H in a slab of width 1.3 and in a magnetic field of 0.8: a lower bound from the local energy, built term by term

An electron moves at distance r from a nucleus of charge 1 fixed at the origin. A magnetic field of strength 0.8 is parallel to z. In the symmetric gauge, and with spin left out, it adds 0.8²/8 times the squared distance from the axis. A hard wall confines it to −0.3 ≤ z ≤ 1. E is the lowest level with angular momentum 0 about the z axis. In atomic units
  H = −∇²/2 + V, with V = 2(r² − z²)/25 − 1/r.
A large variational calculation gives E ≈ 2.16076 (computed). The task is to prove a lower bound without a basis set.

The configurations are |z| ≤ r with −0.3 ≤ z ≤ 1. The lowest state is unique and has no nodes, so it is a function of r and z. With Δ = ∇²,
  |∇r|² = 1, |∇z|² = 1, ∇r·∇z = z/r, Δr = 2/r, Δz = 0.

The local energy of φ = exp(−S) is
  W = Hφ/φ = V + ΔS/2 − |∇S|²/2.
For any state ψ of this form, integration by parts gives ⟨ψ|H − W|ψ⟩ = ∫|∇ψ − ψ∇φ/φ|²/2 ≥ 0, so E ≥ inf W (Barta's inequality). Here S must be finite inside the region. It may have cusps, but no kink across a surface, which would add a delta function to W. W is concave in the coefficients of S, so optimizing them is a convex problem with one constraint for each configuration, and only a few constraints are active. Adding a multiple of f to S changes W at the rate Δf/2 − ∇S·∇f. It can raise the best bound by at most its coefficient times the sum of these rates, weighted by the active constraints' Lagrange multipliers. Limits are for ε → 0⁺. Where W diverges, the constraint is that its leading coefficient is not negative, and the rates are those of that coefficient. The rates use the printed coefficients. Multipliers and optimized values are only computed. The multipliers add up to 1, apart from those where W diverges, and negligible ones are left out. “Proved” means that W ≥ the bound, with its denominators cleared, was verified rigorously for all configurations by Bernstein subdivision. Proved bounds are rounded down, and the gaps and their percentages come from the bounds and E as printed.

Start with S = αr + βz + γ ln(0.3 + z) + δ ln(1 − z), for which
  W = (α − 1)/r + 2(r² − z²)/25 − α²/2 − δ/(2(1 − z)²) − γ/(2(0.3 + z)²) − (β − δ/(1 − z) + γ/(0.3 + z))²/2 − αz(β − δ/(1 − z) + γ/(0.3 + z))/r.
With δ = −1, γ = −0.6, β = −0.86 and α = 1.24, E ≥ 1.33 is proved, which leaves a gap of 0.83 to the computed E.
At the optimum, the active constraints are:
  (1) r = 1.36, z = 0.19 (at 82° to +z): multiplier 0.45
  (2) r = 0.68, z = 0.68 (along +z): multiplier 0.38
  (3) r = 0.12, z = −0.12 (along −z): multiplier 0.17
Constraint (2) lies on r = z, where
  W = (α − 1)/z − δ/(2(1 − z)²) − γ/(2(0.3 + z)²) − (α + β − δ/(1 − z) + γ/(0.3 + z))²/2.

Each new term comes from a scan of simple ones, with constants sized from the variational wave function. Every candidate in turn is added, with all the coefficients roughly optimized, and one is picked by how much of the gap it closes, with a penalty for a long Δf. The other candidates shown are sampled afterwards, favouring those that gain, but leaving out any that beat it or nearly tie. Pairs of the candidates shown are tried too, though some may be skipped. A pair is kept only if it looks clearly better than those tried that include the term picked and have no tiny coefficient. The search also tries dropping a term that it added earlier, or changing any constant in it. These tries are reported only when they are adopted.

Round 1. About 70 candidates are tried for a term ηf, including these:
  f = z³/(0.3 + r)², Δf = 6z/(0.3 + r)² − 16z³/(r(0.3 + r)³) + 6z³/(0.3 + r)⁴.
  f = z³, Δf = 6z.
  f = z²/(0.3 + r)², Δf = 2/(0.3 + r)² − 12z²/(r(0.3 + r)³) + 6z²/(0.3 + r)⁴.
  f = z(r² − z²)/(3 + r)², Δf = 4z/(3 + r)² − 16rz/(3 + r)³ + 16z³/(r(3 + r)³) + 6r²z/(3 + r)⁴ − 6z³/(3 + r)⁴.
  f = r² − z², Δf = 4.
  f = z²/(0.3 + r), Δf = 2/(0.3 + r) − 6z²/(r(0.3 + r)²) + 2z²/(0.3 + r)³.
  f = 1/(0.5 + r + z), Δf = −2/(r(0.5 + r + z)²) + 4/(0.5 + r + z)³ + 4z/(r(0.5 + r + z)³).
With all the coefficients optimized again:
  f | rates at (1), (2), (3) | weighted sum | best η | bound
  z³/(0.3 + r)² | 0.23, −3.0, 0.25 | −0.99 | −0.20 | 1.49
  z³ | 0.64, −2.0, −0.16 | −0.50 | −0.11 | 1.39
  z²/(0.3 + r)² | 0.45, −3.0, −7.1 | −2.1 | −0.29 | 1.72
  z(r² − z²)/(3 + r)² | 0.039, 0.10, −0.025 | 0.051 | 1.5 | 1.40
  r² − z² | −1.3, 2, 2 | 0.52 | 0.048 | 1.37
  z²/(0.3 + r) | 0.75, −3.2, −1.7 | −1.2 | −0.49 | 1.64
  1/(0.5 + r + z) | 0.20, 1.9, −33 | −4.8 | −0.15 | 1.63
Keep z²/(0.3 + r)², so that S = αr + βz + γ ln(0.3 + z) + δ ln(1 − z) + ηz²/(0.3 + r)².
With η = −0.3, δ = −0.95, γ = −0.94, β = −0.23 and α = 1.18, E ≥ 1.7 is proved, which leaves a gap of 0.46.
At the optimum, the active constraints are:
  (1) r = 1.03, z = 0.32 (at 72° to +z): multiplier 0.7
  (2) r = 0.79, z = 0.79 (along +z): multiplier 0.15
  (3) r = 0.14, z = −0.04 (at 107° to +z): multiplier 0.12
  (4) r = 0.18, z = −0.18 (along −z): multiplier 0.03
Constraint (4) lies on r = −z, where
  W = (1 − α)/z − δ/(2(1 − z)²) + 100η/(3 − 10z)² + 6000ηz/(3 − 10z)³ + 30000ηz²/(3 − 10z)⁴ − γ/(2(0.3 + z)²) − (α − β + δ/(1 − z) − 200ηz/(3 − 10z)² − 2000ηz²/(3 − 10z)³ − γ/(0.3 + z))²/2.

Round 2. About 70 candidates are tried for a term ζf, including these:
  f = z/(0.3 + r), Δf = 2z/(0.3 + r)³ − 4z/(r(0.3 + r)²).
  f = z/(0.3 + r²), Δf = 8r²z/(0.3 + r²)³ − 10z/(0.3 + r²)².
  f = z/(1 + r)², Δf = 6z/(1 + r)⁴ − 8z/(r(1 + r)³).
  f = r², Δf = 6.
  f = ln(0.3 + r), Δf = 2/(r(0.3 + r)) − 1/(0.3 + r)².
  f = z²/r, Δf = 2/r − 4z²/r³.
  f = ln(3 + r), Δf = 2/(r(3 + r)) − 1/(3 + r)².
With all the coefficients optimized again:
  f | rates at (1), (2), (3), (4) | weighted sum | best ζ | bound
  z/(0.3 + r) | 0.040, −2.2, 9.2, 18 | 1.3 | 0.26 | 1.83
  z/(0.3 + r²) | 0.11, −0.42, 11, 27 | 2.1 | 0.12 | 1.85
  z/(1 + r)² | 0.0095, −0.63, 3.0, 6.2 | 0.46 | 0.59 | 1.82
  r² | 0.81, −4.1, 2.4, 0.068 | 0.24 | 0.029 | 1.73
  ln(0.3 + r) | −0.35, −3.4, 9.1, −7.6 | 0.11 | no gain (meaning under about 1% of what is left to gain)
  z²/r | 0.938, −5.77, 4.34, −13.7 | −0.099 | no gain
  ln(3 + r) | −0.0539, −0.889, 1.59, −0.864 | −0.0062 | no gain
Keep z/(0.3 + r²), so that S = αr + βz + γ ln(0.3 + z) + δ ln(1 − z) + ηz²/(0.3 + r)² + ζz/(0.3 + r²).
With ζ = 0.12, η = −0.23, δ = −1, γ = −0.97, β = −0.4 and α = 1.14, E ≥ 1.83 is proved, which leaves a gap of 0.33.
At the optimum, the active constraints are:
  (1) r = 0.96, z = 0.27 (at 74° to +z): multiplier 0.46
  (2) r = 0.68, z = 0.32 (at 62° to +z): multiplier 0.42
  (3) r = 0.69, z = 0.69 (along +z): multiplier 0.11
  (4) r = 0.23, z = −0.23 (along −z): multiplier 0.01
  (5) r = 1, z = 1 − ε (at the wall, along +z): ε²W → −δ²/2 − δ/2, multiplier 1.5

Round 3. About 70 candidates are tried for a term κf, including these:
  f = ln(3 + r + z), Δf = 6/(r(3 + r + z)²).
  f = ln(0.5 + z²), Δf = 2/(0.5 + z²) − 4z²/(0.5 + z²)².
  f = z/(3 + r²), Δf = 8r²z/(3 + r²)³ − 10z/(3 + r²)².
  f = 1/(3 + r + z), Δf = −2/(r(3 + r + z)²) + 4/(3 + r + z)³ + 4z/(r(3 + r + z)³).
With all the coefficients optimized again:
  f | rates at (1), (2), (3), (4), (5) | weighted sum | best κ | bound
  ln(3 + r + z) | 0.053, 0.051, −1.1, 1.4, 0 | −0.061 | −1.7 | 1.92
  ln(0.5 + z²) | 1.7, 1.1, −4.0, −10, 0 | 0.70 | 0.19 | 1.93
  z/(3 + r²) | 0.061, −0.096, −0.85, 4.6, 0 | −0.060 | −2.0 | 1.90
  1/(3 + r + z) | 0.0045, 0.010, 0.27, −0.48, 0 | 0.031 | 2.6 | 1.91
Keep ln(0.5 + z²), so that S = αr + βz + γ ln(0.3 + z) + δ ln(1 − z) + ηz²/(0.3 + r)² + ζz/(0.3 + r²) + κ ln(0.5 + z²).
With κ = 0.19, ζ = 0.13, η = −0.35, δ = −1, γ = −0.94, β = −0.61 and α = 1.14, E ≥ 1.91 is proved, which leaves a gap of 0.25.
At the optimum, the active constraints are:
  (1) r = 0.79, z = 0.4 (at 60° to +z): multiplier 0.841
  (2) r = 1.19, z = −0.07 (at 93° to +z): multiplier 0.1
  (3) r = 0.77, z = 0.77 (along +z): multiplier 0.04
  (4) r = 0.14, z = 0 (at 90° to +z): multiplier 0.01
  (5) r = 0.23, z = −0.23 (along −z): multiplier 0.009
  (6) r = 1, z = 1 − ε (at the wall, along +z): ε²W → −δ²/2 − δ/2, multiplier 1.5
Constraint (4) lies on z = 0, where
  W = (α − 1)/r − α²/2 − 50γ/9 − δ/2 + 2κ + 2r²/25 + η/(0.3 + r)² − (β + 10γ/3 − δ + ζ/(0.3 + r²))²/2.

Round 4. About 70 candidates are tried for a term νf, including these:
  f = z²/r.
  f = ln(3 + r).
  f = ln(3 + r²), Δf = 6/(3 + r²) − 4r²/(3 + r²)².
  f = 1/(3 + r + z).
  f = ln(3 + r + z).
With all the coefficients optimized again:
  f | rates at (1), (2), (3), (4), (5), (6) | weighted sum | best ν | bound
  z²/r | 0.46, 0.39, −5.4, 7.1, −18, 0 | 0.12 | 0.044 | 1.931
  ln(3 + r) | 0.021, −0.15, −0.77, 1.9, −3.0, 0 | −0.036 | −1.9 | 1.968
  ln(3 + r²) | 0.27, −0.20, −1.0, 0.88, −1.1, 0 | 0.17 | 0.26 | 1.959
  1/(3 + r + z) | 0.053, −0.17, 0.38, −0.78, −0.48, 0 | 0.031 | 2.8 | 1.974
  ln(3 + r + z) | −0.14, 0.74, −1.6, 2.6, 1.4, 0 | −0.069 | −1.7 | 1.981
Keep ln(3 + r + z), so that S = αr + βz + γ ln(0.3 + z) + δ ln(1 − z) + ηz²/(0.3 + r)² + ζz/(0.3 + r²) + κ ln(0.5 + z²) + ν ln(3 + r + z).
With ν = −1.7, κ = 0.13, ζ = 0.21, η = −0.34, δ = −0.97, γ = −0.96, β = −0.16 and α = 1.656, E ≥ 1.974 is proved, which leaves a gap of 0.19.

In all, S = 1.656r − 0.16z − 0.96 ln(0.3 + z) − 0.97 ln(1 − z) − 0.34z²/(0.3 + r)² + 0.21z/(0.3 + r²) + 0.13 ln(0.5 + z²) − 1.7 ln(3 + r + z)
gives E ≥ 1.974. The gap is 22% of the first one. Optimized, all the terms give 1.981, and leaving out one that was added earlier would give:
  without z²/(0.3 + r)²: 1.58
  without z/(0.3 + r²): 1.76
  without ln(0.5 + z²): 1.92